Effective mass along ∇x from the ground state's density, in a hexagonal lattice with space group P31m

In the infinite continuum, H = −∇² + (∇²√ρ)/√ρ has ground state √ρ, where

ρ = 1 − 0.2 C₁ + 0.15 C₂
C₁ = [cos x + cos y + cos(x − y)] cos z
C₂ = sin(2x − y + z) − sin(x − 2y − z) − sin(x + y − z)

The coordinates are the phases of the reciprocal basis vectors, in which ∇² = ∂x² + ∂x∂y + ∂y² + 1.5∂z². For small k along ∇x the lowest band is φ|k|². Bound φ = m/m*, which is also a mean-field condensate's superfluid fraction at this density.

Bounds and percentage ranges are rounded outwards (lower limits down, upper ones up). Percentages come from the printed numbers.

For periodic u, the state √ρ exp(iκ(x + u)) has energy κ²J, where J = ⟨ρ|∇(x + u)|²⟩ is a mean over the cell. The best u is exact to order κ², so φ = min J. Subdividing the cell proves 0.24 ≤ ρ ≤ 1.76, so φ ≥ 0.24. By Cauchy–Schwarz, any conserved current also gives a lower bound. A uniform one gives φ ≥ 1/⟨1/ρ⟩ ≥ 0.92. At fixed x, ρ averages to 1, so no u(x) improves on φ ≤ 1.

Any u has a residual r = ∇·ρ∇(x + u), and correcting it would lower J by exactly ⟨r (−∇·ρ∇)⁻¹ r⟩. Replacing ρ there by its extremes puts the minimum between J − R/0.24 and J − R/1.76, where R = ⟨r (−∇²)⁻¹ r⟩. These 34 waves are needed, with −∇²f = tf:

wave | t | mean square
f₁ = sin x cos z | 2.5 | 1/4
f₂ = sin(y − z) + sin(x − y + z) | 2.5 | 1
f₃ = sin(y + z) + sin(x − y − z) | 2.5 | 1
f₄ = cos(2x − y + z) − cos(x + y − z) | 4.5 | 1
f₅ = sin x | 1 | 1/2
f₆ = cos y − cos(x − y) | 1 | 1
f₇ = sin y + sin(x − y) | 1 | 1
f₈ = sin(2x − y) + sin(x + y) | 3 | 1
f₉ = sin 2x | 4 | 1/2
f₁₀ = cos 2y − cos(2x − 2y) | 4 | 1
f₁₁ = sin 2y + sin(2x − 2y) | 4 | 1
f₁₂ = cos(3x − y) − cos(2x + y) | 7 | 1
f₁₃ = cos(3x − 2y) − cos(x + 2y) | 7 | 1
f₁₄ = cos(2x − 3y) − cos(x − 3y) | 7 | 1
f₁₅ = sin x sin 2z | 7 | 1/4
f₁₆ = sin x cos 2z | 7 | 1/4
f₁₇ = cos(y − 2z) − cos(x − y + 2z) | 7 | 1
f₁₈ = sin(y − 2z) + sin(x − y + 2z) | 7 | 1
f₁₉ = cos(y + 2z) − cos(x − y − 2z) | 7 | 1
f₂₀ = sin(y + 2z) + sin(x − y − 2z) | 7 | 1
f₂₁ = sin 3x | 9 | 1/2
f₂₂ = sin 3y + sin(3x − 3y) | 9 | 1
f₂₃ = sin(2x − y + 2z) + sin(x + y − 2z) | 9 | 1
f₂₄ = sin(2x − y − 2z) + sin(x + y + 2z) | 9 | 1
f₂₅ = sin 2x sin 2z | 10 | 1/4
f₂₆ = sin 2x cos 2z | 10 | 1/4
f₂₇ = cos(2y − 2z) − cos(2x − 2y + 2z) | 10 | 1
f₂₈ = sin(2y − 2z) + sin(2x − 2y + 2z) | 10 | 1
f₂₉ = cos(2y + 2z) − cos(2x − 2y − 2z) | 10 | 1
f₃₀ = sin(2y + 2z) + sin(2x − 2y − 2z) | 10 | 1
f₃₁ = cos(3x − y + 2z) − cos(2x + y − 2z) | 13 | 1
f₃₂ = cos(3x − 2y + 2z) − cos(x + 2y − 2z) | 13 | 1
f₃₃ = cos(2x − 3y − 2z) − cos(x − 3y − 2z) | 13 | 1
f₃₄ = sin(4x − 2y + 2z) + sin(2x + 2y − 2z) | 18 | 1

∇x·∇C₁ = −f₁ − 0.25 f₂ − 0.25 f₃ and ∇x·∇C₂ = 1.5 f₄. So u = 0 has r = 0.2 f₁ + 0.05 f₂ + 0.05 f₃ + 0.225 f₄ and R = 0.2²×(1/4)/2.5 + 0.05²×1/2.5 + 0.05²×1/2.5 + 0.225²×1/4.5 ≈ 0.01725, giving 0.928 ≤ φ ≤ 0.991. Next vary u in f₁, f₂, f₃ and f₄.

−∇·(C₁∇f₁) = (1/8) f₇ + (3/8) f₈ + (1/2) f₉ + (7/16) f₁₈ + (7/16) f₂₀ + (9/16) f₂₃ + (9/16) f₂₄ + (5/4) f₂₆
−∇·(C₂∇f₁) = (1/8) f₆ − (1/4) f₁₀ − (5/8) f₁₂ − (5/8) f₁₇ − f₂₉ − (11/8) f₃₁
−∇·(C₁∇f₂) = (1/4) f₅ − (1/8) f₇ + (3/8) f₈ + (1/2) f₁₁ + (7/4) f₁₆ − (7/8) f₁₈ + (9/8) f₂₃ + (5/4) f₂₈
−∇·(C₂∇f₂) = (5/4) f₁₄ − (5/4) f₁₉ − 2 f₂₇ − (11/4) f₃₂
−∇·(C₁∇f₃) = (1/4) f₅ − (1/8) f₇ + (3/8) f₈ + (1/2) f₁₁ + (7/4) f₁₆ − (7/8) f₂₀ + (9/8) f₂₄ + (5/4) f₃₀
−∇·(C₂∇f₃) = (1/4) f₆ − (1/2) f₁₀ − (5/4) f₁₃ − (5/2) f₁₅ + 4 f₂₅ + (11/4) f₃₃
−∇·(C₁∇f₄) = −(3/8) f₆ − (3/4) f₁₀ + (9/8) f₁₂ + (9/8) f₁₃ − (9/4) f₁₅ − (9/8) f₁₇ − 3 f₂₅ − (3/2) f₂₇ + (15/8) f₃₁ + (15/8) f₃₂
−∇·(C₂∇f₄) = −(9/2) f₂₁ − (9/4) f₂₂ + (9/4) f₂₄ + (9/2) f₃₄

With coefficients c₁, c₂, c₃ and c₄, J = 1 − 0.1 c₁ − 0.1 c₂ − 0.1 c₃ − 0.45 c₄ + 0.625 c₁² + 2.5 c₂² + 2.5 c₃² + 4.5 c₄². Near its minimum, u = 0.08 f₁ + 0.02 f₂ + 0.02 f₃ + 0.05 f₄ has J ≈ 0.98275 and
r = 0.002 f₅ − 0.006 f₆ + 0.001 f₇ + 0.009 f₈ + 0.008 f₉ − 0.003 f₁₀ + 0.004 f₁₁ + 0.01875 f₁₂ + 0.015 f₁₃ − 0.00375 f₁₄ − 0.015 f₁₅ + 0.014 f₁₆ − 0.00375 f₁₇ + 0.0035 f₁₈ + 0.00375 f₁₉ + 0.0035 f₂₀ + 0.03375 f₂₁ + 0.016875 f₂₂ + 0.0135 f₂₃ − 0.003375 f₂₄ − 0.042 f₂₅ + 0.02 f₂₆ − 0.009 f₂₇ + 0.005 f₂₈ + 0.012 f₂₉ + 0.005 f₃₀ + 0.03525 f₃₁ + 0.027 f₃₂ − 0.00825 f₃₃ − 0.03375 f₃₄.
Then R ≈ 0.000605 (its largest parts being 16% from f₃₁, 10% from f₃₄ and 10% from f₂₁), so 0.9802 ≤ φ ≤ 0.9825. The best u has the symmetry of ∇x·∇ρ, and all such waves up to a cutoff give:

symmetrized waves in u | J ≤ | φ ≥ | φ ≤ | width/(1 − φ) | time
18 with t ≤ 4.5 | 0.9827 | 0.9804 | 0.9824 | 11% | 2 ms
48 with t ≤ 8.5 | 0.9826 | 0.9807 | 0.9824 | 9.5% | 6 ms
109 with t ≤ 14.5 | 0.98217 | 0.98181 | 0.98212 | 1.7% | 2 ms
253 with t ≤ 26.5 | 0.982076 | 0.982055 | 0.982073 | 0.10% | 10 ms
329 with t ≤ 31 | 0.982075 | 0.982058 | 0.982073 | 0.084% | 16 ms

So 1.018254 ≤ m*/m ≤ 1.018270. Second order in ρ − 1 gives 1 − 0.01725, which is provably too high, by 3.7% to 3.9% of 1 − φ. Along ∇z, φ lies in [0.9692, 0.9693], so that direction is heavier.

Changing the modulation gives:

ρ | second order | certified φ
1 − 0.1 C₁ + 0.075 C₂ | 0.9957 | [0.9956, 0.9957]
1 + 0.15 C₂ | 0.9888 | [0.9885, 0.9886]
1 − 0.2 C₁ | 0.9940 | [0.9938, 0.9939]